Cutting a C₂₄H₁₈ hydrocarbon with four hexagons into fragments: lower bounds in the Hubbard model

The molecule is C₂₄H₁₈, with the SMILES C(=Cc1ccccc1-c1ccc2ccccc2c1)c1ccccc1. Its 24 carbons, numbered in that order, have one π orbital each, and the 27 bonds are 1–2–…–18, 19–20–21–22–23–24, 1–19, 3–8, 9–18, 12–17 and 19–24. The Hamiltonian is H = −t Σ hᵢⱼ + U Σ nᵢ↑nᵢ↓, where hᵢⱼ = Σσ (c†ᵢσ cⱼσ + h.c.) hops along a bond. Here t = 1 and U = 4, so energies are in units of t.

We bound E₀, the lowest energy of this finite lattice model with 24 π electrons, using interacting pieces of at most six atoms.

Bounds are rounded outwards (lower ones down, upper ones up), unless marked “about”. Gaps and percentages come from the printed numbers.

From above, the best determinant found, which breaks spin symmetry with |n↑ − n↓| up to 0.78, gives −12.505 and a matrix-product state of bond dimension 300 gives E₀ ≤ −15.422, with a hopping energy of −26.5. For a lower bound, put xᵢ = nᵢ − 1 and qᵢ = xᵢ²/2. Since Σxᵢ = 0, the on-site terms equal 4Σqᵢ. If H is cut into pieces, E₀ is at least the sum of their lowest eigenvalues, each taken over all electron numbers N and spins S (Anderson's bound).

Start with the bonds. Each term is shared equally among those of the 27 pieces that contain it. Like pieces share a row.

piece | how many | N, S | energy ≥
−h₁₂ + 2(q₁ + q₂) | 12 | 2, 0 | −1.2361
−h₁,₁₉ + 2q₁ + (4/3)q₁₉ | 12 | 2, 0 | −1.3334
−h₃₈ + (4/3)(q₃ + q₈) | 3 | 2, 0 | −1.4416

So E₀ ≥ −12×1.2361 − 12×1.3334 − 3×1.4416 = −35.1588. The pieces' ground states disagree: ⟨q₃⟩ is 0.154 in {2, 3} but 0.171 in {3, 8} (the symmetry-averaged trial state has 0.130). Moving a little of a term to the piece where it contributes the higher energy raises the sum.

The next table tunes the shares, then adds a free-electron piece that spans the whole graph (its minimum is −Σ|one-electron levels|), and then lets overlapping pieces trade terms Sᵢ·Sⱼ, xᵢxⱼ and longer hops that cancel in the sum. A linking piece is a bond that those rings miss, with its neighbours if that makes at most six.

pieces | how many | atoms in each | equal | tuned | free piece | trades | gap/hopping energy | seconds
bonds | 27 | 2 | −35.16 | −35.10 | −27.18 | −27.18 | 44% | 2.9
stars (an atom and its neighbours) | 24 | 3–4 | −21.35 | −18.72 | −18.72 | −18.58 | 12% | 5.4
connected triples | 36 | 3 | −23.07 | −20.93 | −20.63 | −20.61 | 20% | 10
hexagons with linking pieces | 8 | 4–6 | −18.96 | −17.51 | −17.49 | −17.23 | 6.8% | 23
connected sets of four | 54 | 4 | −22.80 | −18.14 | −18.14 | −17.40 | 7.5% | 67
bonds with all their neighbours | 27 | 4–6 | −20.88 | −17.75 | −17.75 | −17.05 | 6.1% | 59

For the bonds with all their neighbours, the three steps remove 57%, 0% and 13% of the equal shares' gap. Without the free piece, the tuned bonds do worse than simply dropping U, which gives about −32.96.

Here is a whole certificate on the hexagons with linking pieces, with the shares from the column “tuned” rounded. One piece is left with no terms. A piece's slack is its mean in the trial state less its bound.

piece | copies | N, S | energy ≥ | slack
−0.6(h₁₂ + h₃₄) − h₂₃ − 0.5h₃₈ + 0.6q₁ + 3.7q₂ + 4q₃ + 0.7q₄ − 0.1q₈ | 1 | 5, 1/2 | −1.752 | 0.263
−0.4h₁₂ − h₁,₁₉ − 0.6(h₁₉,₂₀ + h₁₉,₂₄) + 3.4q₁ + 0.3q₂ + 4.4q₁₉ + 0.5(q₂₀ + q₂₄) | 1 | 5, 1/2 | −1.560 | 0.249
−0.4(h₃₄ + h₇₈) + 0.1h₃₈ − (h₄₅ + h₅₆ + h₆₇) − 0.1(q₃ + q₈) + 3.3q₄ + 4(q₅ + q₆) + 3.5q₇ | 1 | 6, 0 | −2.420 | 0.170
−0.6(h₃₈ + h₇₈ + h₉,₁₀) − h₈₉ − 0.4h₉,₁₈ + 0.1q₃ + 0.5q₇ + 4.2q₈ + 3.5q₉ + 0.6q₁₀ − 0.1q₁₈ | 1 | 6, 0 | −2.044 | 0.376
−0.4h₉,₁₀ − 0.6h₉,₁₈ − (h₁₀,₁₁ + h₁₁,₁₂ + h₁₇,₁₈) − 0.5h₁₂,₁₇ + 0.5q₉ + 3.4q₁₀ + 4q₁₁ + 2.1(q₁₂ + q₁₇) + 4.1q₁₈ | 1 | 6, 0 | −3.087 | 0.561
−(h₁₂,₁₃ + h₁₃,₁₄ + h₁₄,₁₅ + h₁₅,₁₆ + h₁₆,₁₇) − 0.5h₁₂,₁₇ + 1.9(q₁₂ + q₁₇) + 4(q₁₃ + q₁₄ + q₁₅ + q₁₆) | 1 | 6, 0 | −3.715 | 0.502
−0.4(h₁₉,₂₀ + h₁₉,₂₄) − (h₂₀,₂₁ + h₂₁,₂₂ + h₂₂,₂₃ + h₂₃,₂₄) − 0.4q₁₉ + 3.5(q₂₀ + q₂₄) + 4(q₂₁ + q₂₂ + q₂₃) | 1 | 6, 0 | −3.055 | 0.090

So E₀ ≥ −1.752 − 1.560 − 2.420 − 2.044 − 3.087 − 3.715 − 3.055 = −17.633. The slacks add up to 2.211, which is this certificate's gap, and 25% of that lies in the piece on {9, 10, 11, 12, 17, 18}. The best entry in the table of all the cuts gives −17.05 ≤ E₀ ≤ −15.422.